Which rows of the Q and G conditions a lower bound can do without

Example 1: allyl chloride with its H5–C1–C2–C3 dihedral at 110°, in 6-31G*

Allyl chloride (C₃H₅Cl, SMILES C=CCCl, with its heavy atoms numbered from the left), turned about its C1–C2 bond so that the dihedral H5–C1–C2–C3 is 110° (from 180°). Its nuclei are fixed at these points, in Å:
C1 0.543 0.299 −2.118
C2 −0.211 0.546 −1.063
C3 0.316 0.644 0.324
Cl −0.337 −0.712 1.311
H5 0.489 −0.636 −2.648
H6 1.24 1.026 −2.5
H7 −1.281 0.667 −1.161
H8 −0.011 1.559 0.818
H9 1.402 0.561 0.354
We keep 24 electrons in 62 localized RHF/6-31G* orbitals, and freeze 16 core electrons. Filled in Hartree–Fock: 1 = σ(C1–C2), 2 = π(C1–C2), 3 = σ(C1–H5), 4 = σ(C1–H6), 5 = σ(C2–C3), 6 = σ(C2–H7), 7 = σ(C3–Cl), 8 = σ(C3–H8), 9 = σ(C3–H9), 10 = s(Cl), 11 = p(Cl), 12 = p′(Cl). Empty: 13 = σ*(C1–C2), 14 = π*(C1–C2), 15 = σ*(C1–H5), 16 = σ*(C1–H6), 17 = σ*(C2–C3), 18 = σ*(C2–H7), 19 = σ*(C3–Cl), 20 = σ*(C3–H8), 21 = σ*(C3–H9). Outer (empty, and beyond the valence shells): 22–30 = s, px, py, pz, dxy, dyz, dz², dxz, dx²−y² on C1; 31–39 = s, px, py, pz, dxy, dyz, dz², dxz, dx²−y² on C2; 40–48 = s, px, py, pz, dxy, dyz, dz², dxz, dx²−y² on C3; 49–57 = s, px, py, pz, dxy, dyz, dz², dxz, dx²−y² on Cl; 58 = s on H5; 59 = s on H6; 60 = s on H7; 61 = s on H8; 62 = s on H9.

H is the Hamiltonian in these orbitals, defined by its integrals rounded to doubles, and E₀ is its lowest singlet energy, in this finite basis and not the continuum. Energies are in millihartree, measured from the Hartree–Fock energy, rounded to −575.85897 hartree. Hartree–Fock means the solution that our iterations reach, which need not be the lowest. Bounds are proved, rounding errors included, and other numbers are only computed. The bounds are rounded outwards, and the windows between them come from the printed numbers, as do percentages. A solve can stop short of its optimum, usually by under 0.1 millihartree, so two solves of the same program can differ slightly.

A lower bound L comes from a semidefinite program that writes H − L as a sum of squares, plus terms that vanish at this electron number and spin. The P, Q and G conditions supply the squares O†O in which O is a sum of terms a_p a_q (P), of terms a†_p a†_q (Q), or of terms a†_p a_q and a constant (G). The dual program minimizes the energy over one- and two-electron density matrices that give the vanishing terms a zero mean and no allowed square a negative one. No real state need have these relaxed density matrices. A square's mean is a quadratic form in its coefficients, so each condition says that this form's matrix has no negative eigenvalue. To write it, we normal-order the terms with respect to Hartree–Fock, and count distinct products of spin-orbital operators as orthonormal.

An upper bound comes from a trial state, for which we try two or more choices of orbitals and starting point, suggested by a rough solve of a larger program that also has squares of cubic operators, and keep the most promising. Apart from the bound, we compute the state's second-order perturbation correction, from a random sample of its terms if there are too many to sum.

A selected-CI trial state of about 1.8 million determinants in localized orbitals gives E₀ ≤ −544.4, and second-order perturbation theory would lower its energy by 42.8. P, Q and G give E₀ ≥ −796.3, so the window between the bounds is 251.9 wide.

Each of P, Q and G splits into blocks by the spin of O, with a row for each of its orthonormal two-operator terms. The table describes an optimal certificate. A block's weight is the sum of its squared coefficients, its rank counts the orthogonal squares that weigh over 1 millihartree, and its slack is the mean of its squares in the trial state. A spin multiplet of squares counts once in the rank, and in full in the weight.
block | rows | rank | weight | slack
singlet P | 1953 | 1188 | 70000 | 38.3
triplet P | 1891 | 976 | 140000 | 27.4
singlet Q | 1953 | 32 | 2500 | 11.9
triplet Q | 1891 | 2 | 38 | 0.3
singlet G | 3844 | 548 | 97000 | 135.7
triplet G | 3844 | 312 | 46000 | 38.2

We now remove rows from Q and G, to make the program smaller. We sort the orbitals into classes: π = 2 (filled π); Π = 14 (empty π); f = 1, 3–12 (other filled); e = 13, 15–21 (other empty valence); o = 22–62 (outer). The rows π†o of G are the terms a†_p a_q with p in π and q in o, the rows π†o† of Q are the terms a†_p a†_q, and ∗ is any orbital. Each round tries several removals, solves each roughly to find its loss, and keeps the one that loses least per row. We then solve that one accurately, so its bound can differ a little from what the loss suggests. Before solving, we find the rows' weight in the present certificate, and their deletion cost: the mean that the squares would have at the relaxed density matrices, where they now vanish, if we just deleted those terms.

A round's candidates are all such sets of rows, each within one block, that hold over 3.5% of the rows left in Q and G, counting as one any that would remove the same pairs of orbitals from the same block. With P, Q and G alone, we pass over any candidate that has 30% or more of the weight that Q and G began with. If we have more than eight to choose from, we try the four with the lowest value of (deletion cost + 0.01 × weight + 0.3)/rows^1.5, and four others at random. We leave out of the tables any whose solve doesn't converge. We stop after 11 rounds, or sooner if our losses reach half the window of P, Q and G, or if a round has fewer than four removals to compare.

Round 1, with 11532 rows of Q and G. We try 8 of the 32 candidates.
removal | rows | weight | deletion cost
(a) f†o† from singlet Q | 451 | 31 | 0.82
(b) e†∗† from singlet Q | 468 | 60 | 24.2
(c) f†o† from triplet Q | 451 | 3.1 | 0.05
(d) o†o† from triplet Q | 820 | 0.0 | 0.00
(e) o†∗† from triplet Q | 1681 | 3.1 | 0.06
(f) ∗†∗† from triplet Q | 1891 | 38 | 0.00
(g) o†f from singlet G | 451 | 220 | 219
(h) ∗†o from triplet G | 2542 | 39000 | 56.6
Losses (here and below, from the unrounded bounds), smallest first: (d) 0.00, (c) 0.01, (e) 0.01, (f) 0.02, (a) 1.3, (b) 12.4, (h) 115, (g) 694.
We remove (d), which leaves E₀ ≥ −796.3, a window of 251.9.

Round 2, with 10712 rows of Q and G. We try 8 of the 31 candidates.
removal | rows | weight | deletion cost
(a) o†o† from singlet Q | 861 | 18 | 18.0
(b) f†o† from triplet Q | 451 | 3.0 | 0.05
(c) f†∗† from triplet Q | 616 | 36 | 0.07
(d) e†∗† from triplet Q | 460 | 30 | 0.07
(e) o†∗† from triplet Q | 861 | 3.1 | 0.06
(f) ∗†∗† from triplet Q | 1071 | 37 | 0.00
(g) o†f from triplet G | 451 | 30 | 29.0
(h) o†∗ from triplet G | 2542 | 6400 | 41.0
Losses, smallest first: (f) 0.02, (b) 0.02, (c) 0.02, (d) 0.02, (e) 0.02, (a) 9.7, (g) 17.5, (h) 67.4.
We remove (f), which leaves E₀ ≥ −796.3, a window of 251.9.

Round 3, with 9641 rows of Q and G. We try 8 of the 26 candidates.
removal | rows | weight | deletion cost
(a) f†o† from singlet Q | 451 | 31 | 0.82
(b) o†o† from singlet Q | 861 | 18 | 17.9
(c) o†∗† from singlet Q | 1722 | 58 | 26.4
(d) ∗†∗† from singlet Q | 1953 | 2500 | 0.00
(e) ∗†e from singlet G | 496 | 10000 | 221
(f) f†o from triplet G | 451 | 26000 | 40.0
(g) e†∗ from triplet G | 496 | 4500 | 48.6
(h) ∗†o from triplet G | 2542 | 39000 | 56.6
Losses, smallest first: (a) 1.3, (b) 9.7, (c) 11.5, (d) 15.5, (f) 31.2, (g) 61.4, (h) 116, (e) 7440.
We remove (a), which leaves E₀ ≥ −797.6, a window of 253.2.

Round 4, with 9190 rows of Q and G. We try 8 of the 29 candidates.
removal | rows | weight | deletion cost
(a) e†∗† from singlet Q | 468 | 49 | 23.2
(b) o†o† from singlet Q | 861 | 17 | 16.5
(c) o†∗† from singlet Q | 1271 | 26 | 23.6
(d) ∗†∗† from singlet Q | 1502 | 2300 | 0.00
(e) o†f from singlet G | 451 | 220 | 220
(f) f†o from triplet G | 451 | 26000 | 41.6
(g) o†∗ from triplet G | 2542 | 6500 | 42.0
(h) ∗†o from triplet G | 2542 | 39000 | 58.4
Losses, smallest first: (b) 8.8, (c) 10.2, (a) 11.4, (d) 14.2, (f) 33.8, (g) 69.5, (h) 125, (e) 701.
We remove (c), which leaves E₀ ≥ −807.8, a window of 263.4.

Round 5, with 7919 rows of Q and G. We try 8 of the 24 candidates.
removal | rows | weight | deletion cost
(a) o†e from singlet G | 328 | 610 | 15.1
(b) ∗†f from singlet G | 682 | 7400 | 646
(c) ∗†e from singlet G | 496 | 11000 | 235
(d) e†∗ from triplet G | 496 | 5100 | 58.6
(e) o†f from triplet G | 451 | 41 | 39.4
(f) o†e from triplet G | 328 | 220 | 4.8
(g) o†o from triplet G | 1681 | 6700 | 8.3
(h) o†∗ from triplet G | 2542 | 6900 | 52.3
Losses, smallest first: (f) 2.9, (g) 18.9, (e) 26.8, (a) 48.3, (d) 86.8, (h) 96.6, (c) 7590, (b) 13500.
We remove (f), which leaves E₀ ≥ −810.7, a window of 266.3.

Round 6, with 7591 rows of Q and G. We try 8 of the 22 candidates.
removal | rows | weight | deletion cost
(a) e†o from singlet G | 328 | 8900 | 23.6
(b) o†e from singlet G | 328 | 660 | 15.9
(c) o†o from singlet G | 1681 | 21000 | 94.3
(d) ∗†f from singlet G | 682 | 7500 | 650
(e) ∗†e from singlet G | 496 | 11000 | 237
(f) o†o from triplet G | 1681 | 6400 | 7.7
(g) o†∗ from triplet G | 2214 | 6400 | 50.1
(h) ∗†o from triplet G | 2542 | 41000 | 63.3
Losses, smallest first: (f) 19.4, (b) 50.5, (g) 93.8, (a) 114, (h) 160, (e) 7760, (c) 10400, (d) 13500.
We remove (f), which leaves E₀ ≥ −830.1, a window of 285.7.

Round 7, with 5910 rows of Q and G. We try 8 of the 22 candidates.
removal | rows | weight | deletion cost
(a) ∗†∗† from singlet Q | 231 | 230 | 0.00
(b) e†o from singlet G | 328 | 7200 | 22.1
(c) o†f from singlet G | 451 | 240 | 237
(d) o†e from singlet G | 328 | 570 | 15.1
(e) o†o from singlet G | 1681 | 17000 | 73.1
(f) o†∗ from singlet G | 2542 | 18000 | 355
(g) o†f from triplet G | 451 | 61 | 59.4
(h) o†∗ from triplet G | 533 | 70 | 62.7
Losses, smallest first: (a) 3.7, (d) 54.9, (g) 70.4, (h) 74.3, (b) 115, (c) 794, (e) 11400, (f) 12900.
We remove (a), which leaves E₀ ≥ −833.8, a window of 289.4.

Round 8, with 5679 rows of Q and G. We try 8 of the 21 candidates.
removal | rows | weight | deletion cost
(a) o†e from singlet G | 328 | 580 | 15.6
(b) o†o from singlet G | 1681 | 17000 | 72.2
(c) o†∗ from singlet G | 2542 | 18000 | 353
(d) ∗†f from singlet G | 682 | 7600 | 653
(e) f†o from triplet G | 451 | 37000 | 68.5
(f) e†o from triplet G | 328 | 2200 | 4.7
(g) e†∗ from triplet G | 496 | 2900 | 63.9
(h) ∗†o from triplet G | 861 | 43000 | 76.6
Losses, smallest first: (f) 8.0, (a) 54.8, (g) 99.1, (e) 107, (h) 141, (b) 11400, (c) 12900, (d) 15900.
We remove (f), which leaves E₀ ≥ −841.9, a window of 297.5.

Round 9, with 5351 rows of Q and G. We try 8 of the 19 candidates.
removal | rows | weight | deletion cost
(a) o†f from singlet G | 451 | 240 | 233
(b) o†e from singlet G | 328 | 570 | 16.7
(c) o†o from singlet G | 1681 | 17000 | 72.5
(d) o†∗ from singlet G | 2542 | 18000 | 352
(e) ∗†f from singlet G | 682 | 7700 | 656
(f) ∗†e from singlet G | 496 | 11000 | 257
(g) f†o from triplet G | 451 | 38000 | 70.5
(h) o†∗ from triplet G | 533 | 70 | 62.3
Losses, smallest first: (b) 58.2, (h) 74.5, (g) 122, (a) 789, (f) 9350, (c) 11500, (d) 12900, (e) 16000.
We remove (h), which leaves E₀ ≥ −916.4, a window of 372.0.

Round 10, with 4818 rows of Q and G. We try 8 of the 17 candidates.
removal | rows | weight | deletion cost
(a) f†o from singlet G | 451 | 40000 | 251
(b) e†∗ from singlet G | 496 | 11000 | 321
(c) o†f from singlet G | 451 | 270 | 269
(d) o†e from singlet G | 328 | 810 | 20.0
(e) o†o from singlet G | 1681 | 22000 | 63.6
(f) o†∗ from singlet G | 2542 | 23000 | 376
(g) f†o from triplet G | 451 | 18000 | 18.0
(h) ∗†∗ from triplet G | 974 | 27000 | 0.00
Losses, smallest first: (d) 48.5, (g) 55.5, (h) 133, (c) 848, (a) 1550, (b) 10100, (e) 13100, (f) 15000.
We remove (g), which leaves E₀ ≥ −971.9, a window of 427.5.

In all, removing 62% of the rows of Q and G has taken the window from 251.9 to 427.5.

Example 2: cyclobutanone with its C2–C5 bond stretched to 2.30 Å, in the valence orbitals of 6-31G

The definitions and methods carry over from above, with every symbol now referring to this example.

Cyclobutanone (C₄H₆O, SMILES O=C1CCC1, with its heavy atoms numbered from the left), with its C2–C5 bond stretched from 1.51 to 2.30 Å. Its nuclei are fixed at these points, in Å:
O −0.232 −0.159 2.051
C2 0.007 −0.007 0.911
C3 0.178 1.039 −0.136
C4 −0.159 0.25 −1.41
C5 0.174 −1.196 −1.051
H6 1.24 1.298 −0.122
H7 −0.392 1.959 0.047
H8 −1.222 0.34 −1.63
H9 0.397 0.611 −2.281
H10 −0.567 −1.958 −1.201
H11 1.203 −1.5 −1.101
We keep 28 electrons in 26 localized RHF/6-31G valence orbitals, freeze 10 core electrons and leave out everything beyond the span of the intrinsic atomic orbitals (built on a minimal ANO-RCC basis). Filled in Hartree–Fock: 1 = sp(O), 2 = p(O), 3 = σ(O–C2), 4 = π(O–C2), 5 = σ(C2–C3), 6 = σ(C2–C5), 7 = σ(C3–C4), 8 = σ(C3–H6), 9 = σ(C3–H7), 10 = σ(C4–C5), 11 = σ(C4–H8), 12 = σ(C4–H9), 13 = σ(C5–H10), 14 = σ(C5–H11). Empty: 15 = σ*(O–C2), 16 = π*(O–C2), 17 = σ*(C2–C3), 18 = σ*(C2–C5), 19 = σ*(C3–C4), 20 = σ*(C3–H6), 21 = σ*(C3–H7), 22 = σ*(C4–C5), 23 = σ*(C4–H8), 24 = σ*(C4–H9), 25 = σ*(C5–H10), 26 = σ*(C5–H11).

Energies are in millihartree, measured from the Hartree–Fock energy, rounded to −229.59252 hartree.

The T2′ condition supplies (C + u)†(C + u) + (C + v)(C + v)†, whose three-body parts cancel. Here C is a sum of cubic terms a†_p a_q a_r, and u and v are sums of single annihilators. We use the doublet part of T2′, in which C has spin ½ and is a sum of terms E_pq a_r, where E_pq = a†_p↑ a_q↑ + a†_p↓ a_q↓.

A selected-CI trial state of about 1 million determinants in localized orbitals gives E₀ ≤ −348.6, and second-order perturbation theory would lower its energy by 3.2. P, Q and G give E₀ ≥ −477.6, so the window between the bounds is 129.0 wide.

We also impose T2′ on the 9800 index triples pqr with at least two indices occupied in the mean field, and keep it throughout this search. Then E₀ ≥ −391.7, a window of 43.1.

The table describes an optimal certificate, apart from its T2′ squares. With T2′, the ranks can depend on how many squares our solver starts with, and need not be what the optimum requires.
block | rows | rank | weight | slack
singlet P | 351 | 69 | 3000 | 3.3
triplet P | 325 | 30 | 140 | 0.1
singlet Q | 351 | 58 | 5500 | 2.1
triplet Q | 325 | 16 | 1300 | 0.5
singlet G | 676 | 69 | 14000 | 16.2
triplet G | 676 | 31 | 3400 | 2.0

We now remove rows from Q and G, to make the program smaller. We sort the orbitals into classes: π = 4 (filled π); Π = 16 (empty π); f = 1–3, 5–14 (other filled); e = 15, 17–26 (other empty). The rows π†e of G are the terms a†_p a_q with p in π and q in e, the rows π†e† of Q are the terms a†_p a†_q, and ∗ is any orbital.

Round 1, with 2028 rows of Q and G. We try 8 of the 28 candidates.
removal | rows | weight | deletion cost
(a) f†e† from singlet Q | 143 | 120 | 1.4
(b) e†∗† from triplet Q | 220 | 480 | 1.1
(c) ∗†f from singlet G | 338 | 3800 | 223
(d) ∗†e from singlet G | 286 | 9400 | 212
(e) f†f from triplet G | 169 | 140 | 0.69
(f) f†∗ from triplet G | 338 | 3100 | 26.4
(g) e†f from triplet G | 143 | 24 | 23.0
(h) ∗†∗ from triplet G | 676 | 3400 | 0.00
Losses (here and below, from the unrounded bounds), smallest first: (b) 0.28, (e) 0.61, (a) 2.6, (g) 2.6, (f) 3.8, (h) 3.8, (c) 1660, (d) 5010.
We remove (b), which leaves E₀ ≥ −392.0, a window of 43.4.

Round 2, with 1808 rows of Q and G. We try 8 of the 27 candidates.
removal | rows | weight | deletion cost
(a) f†f† from singlet Q | 91 | 4400 | 28.8
(b) f†e† from singlet Q | 143 | 110 | 1.3
(c) ∗†∗† from triplet Q | 105 | 260 | 0.00
(d) f†∗ from singlet G | 338 | 10000 | 227
(e) ∗†∗ from singlet G | 676 | 14000 | 1.2
(f) f†f from triplet G | 169 | 140 | 0.71
(g) f†∗ from triplet G | 338 | 3100 | 26.4
(h) ∗†∗ from triplet G | 676 | 3500 | 0.00
Losses, smallest first: (c) 0.04, (f) 0.61, (b) 2.6, (g) 3.8, (h) 3.8, (a) 9.3, (d) 2160, (e) 5620.
We remove (c), which leaves E₀ ≥ −392.0, a window of 43.4.

Round 3, with 1703 rows of Q and G. We try 8 of the 24 candidates.
removal | rows | weight | deletion cost
(a) f†e† from singlet Q | 143 | 99 | 1.3
(b) e†e from singlet G | 121 | 2900 | 86.7
(c) e†∗ from singlet G | 286 | 3100 | 224
(d) ∗†e from singlet G | 286 | 9400 | 213
(e) f†f from triplet G | 169 | 140 | 0.71
(f) f†e from triplet G | 143 | 2900 | 25.8
(g) e†e from triplet G | 121 | 220 | 2.1
(h) ∗†∗ from triplet G | 676 | 3500 | 0.00
Losses, smallest first: (e) 0.62, (a) 2.6, (g) 3.3, (f) 3.6, (h) 3.8, (b) 4950, (c) 5050, (d) 5060.
We remove (e), which leaves E₀ ≥ −392.7, a window of 44.1.

Round 4, with 1534 rows of Q and G. We try 8 of the 23 candidates.
removal | rows | weight | deletion cost
(a) f†e† from singlet Q | 143 | 98 | 1.4
(b) f†f from singlet G | 169 | 3700 | 83.0
(c) e†f from singlet G | 143 | 140 | 140
(d) e†e from triplet G | 121 | 150 | 1.5
(e) e†∗ from triplet G | 286 | 170 | 21.0
(f) ∗†f from triplet G | 169 | 21 | 19.3
(g) ∗†e from triplet G | 286 | 2600 | 19.5
(h) ∗†∗ from triplet G | 507 | 2700 | 0.00
Losses, smallest first: (f) 2.4, (a) 2.7, (d) 2.8, (e) 3.1, (h) 3.2, (g) 3.2, (c) 160, (b) 1300.
We remove (h), which leaves E₀ ≥ −395.9, a window of 47.3.

Round 5, with 1027 rows of Q and G. We try 8 of the 15 candidates.
removal | rows | weight | deletion cost
(a) f†f† from singlet Q | 91 | 4100 | 28.0
(b) f†e† from singlet Q | 143 | 91 | 1.3
(c) e†e† from singlet Q | 66 | 27 | 25.6
(d) e†∗† from singlet Q | 231 | 120 | 28.8
(e) ∗†∗† from singlet Q | 351 | 4900 | 0.00
(f) f†∗ from singlet G | 338 | 12000 | 236
(g) e†∗ from singlet G | 286 | 3300 | 232
(h) ∗†∗ from singlet G | 676 | 16000 | 1.1
Losses, smallest first: (b) 2.6, (c) 8.1, (d) 9.2, (a) 9.6, (e) 10.2, (f) 2510, (g) 6260, (h) 6920.
We remove (b), which leaves E₀ ≥ −398.5, a window of 49.9.

Round 6, with 884 rows of Q and G. We try 8 of the 14 candidates.
removal | rows | weight | deletion cost
(a) f†f† from singlet Q | 91 | 3100 | 23.3
(b) e†e† from singlet Q | 66 | 23 | 21.7
(c) e†∗† from singlet Q | 88 | 27 | 23.7
(d) ∗†∗† from singlet Q | 208 | 3700 | 0.00
(e) f†f from singlet G | 169 | 3900 | 89.0
(f) f†∗ from singlet G | 338 | 12000 | 241
(g) ∗†e from singlet G | 286 | 11000 | 223
(h) ∗†∗ from singlet G | 676 | 16000 | 1.1
Losses, smallest first: (b) 6.1, (c) 6.6, (a) 7.1, (d) 7.6, (e) 1460, (f) 2600, (g) 7040, (h) 7760.
We remove (d), which leaves E₀ ≥ −406.0, a window of 57.4.

Round 7, with 676 rows of Q and G. We try 8 of the 13 candidates.
removal | rows | weight | deletion cost
(a) π†∗ from singlet G | 26 | 490 | 19.1
(b) Π†∗ from singlet G | 26 | 260 | 42.3
(c) f†e from singlet G | 143 | 8200 | 147
(d) f†∗ from singlet G | 338 | 13000 | 241
(e) e†e from singlet G | 121 | 3100 | 99.5
(f) e†∗ from singlet G | 286 | 3300 | 235
(g) ∗†f from singlet G | 338 | 4300 | 231
(h) ∗†∗ from singlet G | 676 | 17000 | 1.0
Losses, smallest first: (a) 17.7, (b) 25.8, (c) 623, (g) 1920, (d) 2700, (e) 9970, (f) 10400, (h) 11900.
We remove (a), which leaves E₀ ≥ −423.7, a window of 75.1.

Round 8, with 650 rows of Q and G. We try 8 of the 12 candidates.
removal | rows | weight | deletion cost
(a) f†∗ from singlet G | 338 | 14000 | 481
(b) e†f from singlet G | 143 | 140 | 132
(c) e†e from singlet G | 121 | 6100 | 337
(d) e†∗ from singlet G | 286 | 6300 | 468
(e) ∗†Π from singlet G | 25 | 360 | 6.0
(f) ∗†f from singlet G | 325 | 6600 | 462
(g) ∗†e from singlet G | 275 | 14000 | 467
(h) ∗†∗ from singlet G | 650 | 21000 | 0.25
Losses, smallest first: (e) 26.7, (b) 183, (f) 2070, (a) 2820, (c) 10100, (g) 10100, (d) 10600, (h) 11900.
We remove (e), which leaves E₀ ≥ −450.2, a window of 101.6.

Round 9, with 625 rows of Q and G. We try 8 of the 11 candidates.
removal | rows | weight | deletion cost
(a) f†e from singlet G | 143 | 6800 | 154
(b) f†∗ from singlet G | 325 | 13000 | 476
(c) e†f from singlet G | 143 | 140 | 128
(d) e†e from singlet G | 121 | 5800 | 352
(e) ∗†π from singlet G | 25 | 21 | 12.5
(f) ∗†f from singlet G | 325 | 6300 | 467
(g) ∗†e from singlet G | 275 | 13000 | 482
(h) ∗†∗ from singlet G | 625 | 19000 | 0.20
Losses, smallest first: (e) 15.8, (c) 189, (a) 663, (f) 3140, (b) 3570, (d) 11100, (g) 11900, (h) 11900.
We remove (e), which leaves E₀ ≥ −466.0, a window of 117.4.

In all, removing 70% of the rows of Q and G has taken the window from 43.1 to 117.4.

Example 3: VH₄⁺ with its V–H5 bond stretched to 1.90 Å (singlet), in 6-31G*

The definitions and methods carry over from above, with every symbol now referring to this example.

VH₄⁺, tetrahedral at the metal, with its V–H5 bond stretched from 1.68 to 1.90 Å. Its nuclei are fixed at these points, in Å:
V 0 0.008 0
H2 0.792 0.568 1.372
H3 −1.584 0.568 0
H4 0.792 0.568 −1.372
H5 0 −1.892 0
We keep 8 electrons in 33 localized RHF/6-31G* orbitals, and freeze 18 core electrons. Filled in Hartree–Fock: 1 = σ(V–H2), 2 = σ(V–H3), 3 = σ(V–H4), 4 = σ(V–H5). Empty: 5 = d(V), 6 = d′(V), 7 = σ*(V–H2), 8 = σ*(V–H3), 9 = σ*(V–H4), 10 = σ*(V–H5). Outer (empty, and beyond the valence shells): 11–29 = s, px, py, pz, px′, py′, pz′, dxy, dyz, dz², dxz, dx²−y², f−3, f−2, f−1, f+0, f+1, f+2, f+3 on V; 30 = s on H2; 31 = s on H3; 32 = s on H4; 33 = s on H5.

Energies are in millihartree, measured from the Hartree–Fock energy, rounded to −944.49583 hartree.

The T2′ condition supplies (C + u)†(C + u) + (C + v)(C + v)†, whose three-body parts cancel. Here C is a sum of cubic terms a†_p a_q a_r, and u and v are sums of single annihilators. We use the doublet part of T2′, in which C has spin ½ and is a sum of terms E_pq a_r, where E_pq = a†_p↑ a_q↑ + a†_p↓ a_q↓.

A selected-CI trial state of about 500,000 determinants in natural orbitals gives E₀ ≤ −276.6, and second-order perturbation theory would lower its energy by 1.1. P, Q and G give E₀ ≥ −316.8, so the window between the bounds is 40.2 wide.

We also impose T2′ on the 1000 index triples pqr with no outer index, and keep it throughout this search. Then E₀ ≥ −306.4, a window of 29.8.

The table describes an optimal certificate, apart from its T2′ squares. With T2′, the ranks can depend on how many squares our solver starts with, and need not be what the optimum requires.
block | rows | rank | weight | slack
singlet P | 561 | 453 | 72000 | 5.1
triplet P | 528 | 404 | 150000 | 4.0
singlet Q | 561 | 4 | 540 | 1.4
triplet Q | 528 | 0 | under 1 | 0.0
singlet G | 1089 | 95 | 28000 | 11.2
triplet G | 1089 | 58 | 16000 | 2.0

We now remove rows from Q and G, to make the program smaller. We sort the orbitals into classes: d = 5, 6 (valence d); f = 1–4 (filled); e = 7–33 (other empty). The rows d†e of G are the terms a†_p a_q with p in d and q in e, the rows d†e† of Q are the terms a†_p a†_q, and ∗ is any orbital.

Round 1, with 3267 rows of Q and G. We try 8 of the 20 candidates.
removal | rows | weight | deletion cost
(a) ∗†∗† from singlet Q | 561 | 540 | 0.00
(b) f†∗† from triplet Q | 122 | 0.0 | 0.00
(c) e†e† from triplet Q | 351 | 0.0 | 0.00
(d) e†∗† from triplet Q | 513 | 0.0 | 0.00
(e) ∗†∗† from triplet Q | 528 | 0.0 | 0.00
(f) e†e from singlet G | 729 | 9600 | 50.9
(g) ∗†∗ from singlet G | 1089 | 28000 | 7.4
(h) ∗†e from triplet G | 891 | 15000 | 20.6
Losses (here and below, from the unrounded bounds), smallest first: (d) 0.00, (c) 0.00, (b) 0.01, (e) 0.01, (h) 4.2, (a) 4.4, (f) 154, (g) 294.
We remove (d), which leaves E₀ ≥ −306.4, a window of 29.8.

Round 2, with 2754 rows of Q and G. We try 8 of the 21 candidates.
removal | rows | weight | deletion cost
(a) f†e† from singlet Q | 108 | 120 | 3.5
(b) f†∗† from singlet Q | 126 | 520 | 21.9
(c) e†∗† from singlet Q | 540 | 140 | 27.1
(d) ∗†∗† from singlet Q | 561 | 540 | 0.00
(e) ∗†f from singlet G | 132 | 450 | 188
(f) f†e from triplet G | 108 | 12000 | 15.8
(g) e†e from triplet G | 729 | 3800 | 2.1
(h) e†∗ from triplet G | 891 | 3800 | 14.5
Losses, smallest first: (g) 1.8, (f) 3.4, (a) 4.0, (h) 4.0, (b) 4.4, (c) 4.4, (d) 4.4, (e) 180.
We remove (g), which leaves E₀ ≥ −308.2, a window of 31.6.

Round 3, with 2025 rows of Q and G. We try 8 of the 20 candidates.
removal | rows | weight | deletion cost
(a) f†e† from singlet Q | 108 | 130 | 4.0
(b) e†e† from singlet Q | 378 | 26 | 23.3
(c) e†∗† from singlet Q | 540 | 150 | 29.6
(d) ∗†∗† from singlet Q | 561 | 590 | 0.00
(e) e†f from singlet G | 108 | 160 | 157
(f) e†e from singlet G | 729 | 9900 | 49.2
(g) e†f from triplet G | 108 | 9.2 | 8.1
(h) e†∗ from triplet G | 162 | 13 | 8.2
Losses, smallest first: (g) 2.2, (h) 2.2, (a) 5.1, (d) 5.5, (b) 5.5, (c) 5.5, (f) 158, (e) 167.
We remove (d), which leaves E₀ ≥ −313.7, a window of 37.1.

Round 4, with 1464 rows of Q and G. We try 8 of the 23 candidates.
removal | rows | weight | deletion cost
(a) d†e from singlet G | 54 | 1800 | 1.8
(b) ∗†e from singlet G | 891 | 31000 | 211
(c) d†e from triplet G | 54 | 130 | 0.12
(d) d†∗ from triplet G | 66 | 130 | 0.39
(e) f†e from triplet G | 108 | 8900 | 16.1
(f) e†d from triplet G | 54 | 4.9 | 0.23
(g) ∗†d from triplet G | 66 | 53 | 0.41
(h) ∗†∗ from triplet G | 360 | 9200 | 0.00
Losses, smallest first: (c) 0.18, (f) 0.20, (g) 0.45, (d) 0.48, (e) 2.7, (h) 2.7, (a) 40.8, (b) 293.
We remove (c), which leaves E₀ ≥ −313.9, a window of 37.3.

Round 5, with 1410 rows of Q and G. We try 8 of the 20 candidates.
removal | rows | weight | deletion cost
(a) f†e from singlet G | 108 | 18000 | 181
(b) e†e from singlet G | 729 | 11000 | 58.5
(c) e†∗ from singlet G | 891 | 11000 | 213
(d) ∗†e from singlet G | 891 | 31000 | 211
(e) f†e from triplet G | 108 | 8700 | 15.6
(f) e†d from triplet G | 54 | 4.5 | 0.22
(g) e†∗ from triplet G | 162 | 20 | 13.8
(h) ∗†d from triplet G | 66 | 49 | 0.38
Losses, smallest first: (f) 0.18, (h) 0.43, (g) 2.4, (e) 2.5, (b) 152, (a) 214, (c) 288, (d) 293.
We remove (f), which leaves E₀ ≥ −314.1, a window of 37.5.

Round 6, with 1356 rows of Q and G. We try 8 of the 17 candidates.
removal | rows | weight | deletion cost
(a) d†e from singlet G | 54 | 1800 | 1.8
(b) f†∗ from singlet G | 132 | 18000 | 214
(c) e†e from singlet G | 729 | 11000 | 58.3
(d) ∗†f from singlet G | 132 | 570 | 201
(e) ∗†∗ from singlet G | 1089 | 32000 | 8.4
(f) f†e from triplet G | 108 | 7700 | 15.0
(g) e†f from triplet G | 108 | 16 | 13.3
(h) ∗†f from triplet G | 132 | 35 | 15.0
Losses, smallest first: (h) 2.2, (g) 2.2, (f) 2.3, (a) 40.9, (c) 152, (d) 182, (b) 226, (e) 293.
We remove (h), which leaves E₀ ≥ −316.3, a window of 39.7.

Round 7, with 1224 rows of Q and G. We try 8 of the 15 candidates.
removal | rows | weight | deletion cost
(a) d†∗ from singlet G | 66 | 2000 | 18.7
(b) e†d from singlet G | 54 | 78 | 3.7
(c) e†f from singlet G | 108 | 170 | 157
(d) e†e from singlet G | 729 | 13000 | 55.3
(e) e†∗ from singlet G | 891 | 13000 | 209
(f) ∗†f from singlet G | 132 | 550 | 198
(g) ∗†∗ from singlet G | 1089 | 33000 | 8.1
(h) f†∗ from triplet G | 116 | 1900 | 0.00
Losses, smallest first: (h) 0.16, (b) 12.7, (a) 40.6, (d) 152, (c) 165, (f) 183, (e) 288, (g) 293.
We remove (h), which leaves E₀ ≥ −316.4, a window of 39.8.

Round 8, with 1108 rows of Q and G. We try 8 of the 12 candidates.
removal | rows | weight | deletion cost
(a) d†e from singlet G | 54 | 1800 | 1.7
(b) d†∗ from singlet G | 66 | 2000 | 18.5
(c) e†d from singlet G | 54 | 78 | 3.7
(d) e†e from singlet G | 729 | 13000 | 55.4
(e) e†∗ from singlet G | 891 | 13000 | 209
(f) ∗†f from singlet G | 132 | 550 | 199
(g) ∗†e from singlet G | 891 | 32000 | 208
(h) ∗†∗ from singlet G | 1089 | 33000 | 8.0
Losses, smallest first: (c) 12.5, (a) 39.1, (b) 40.6, (d) 154, (f) 187, (e) 291, (g) 297, (h) 297.
We remove (d), which leaves E₀ ≥ −470.8, a window of 194.2.

In all, removing 88% of the rows of Q and G has taken the window from 29.8 to 194.2.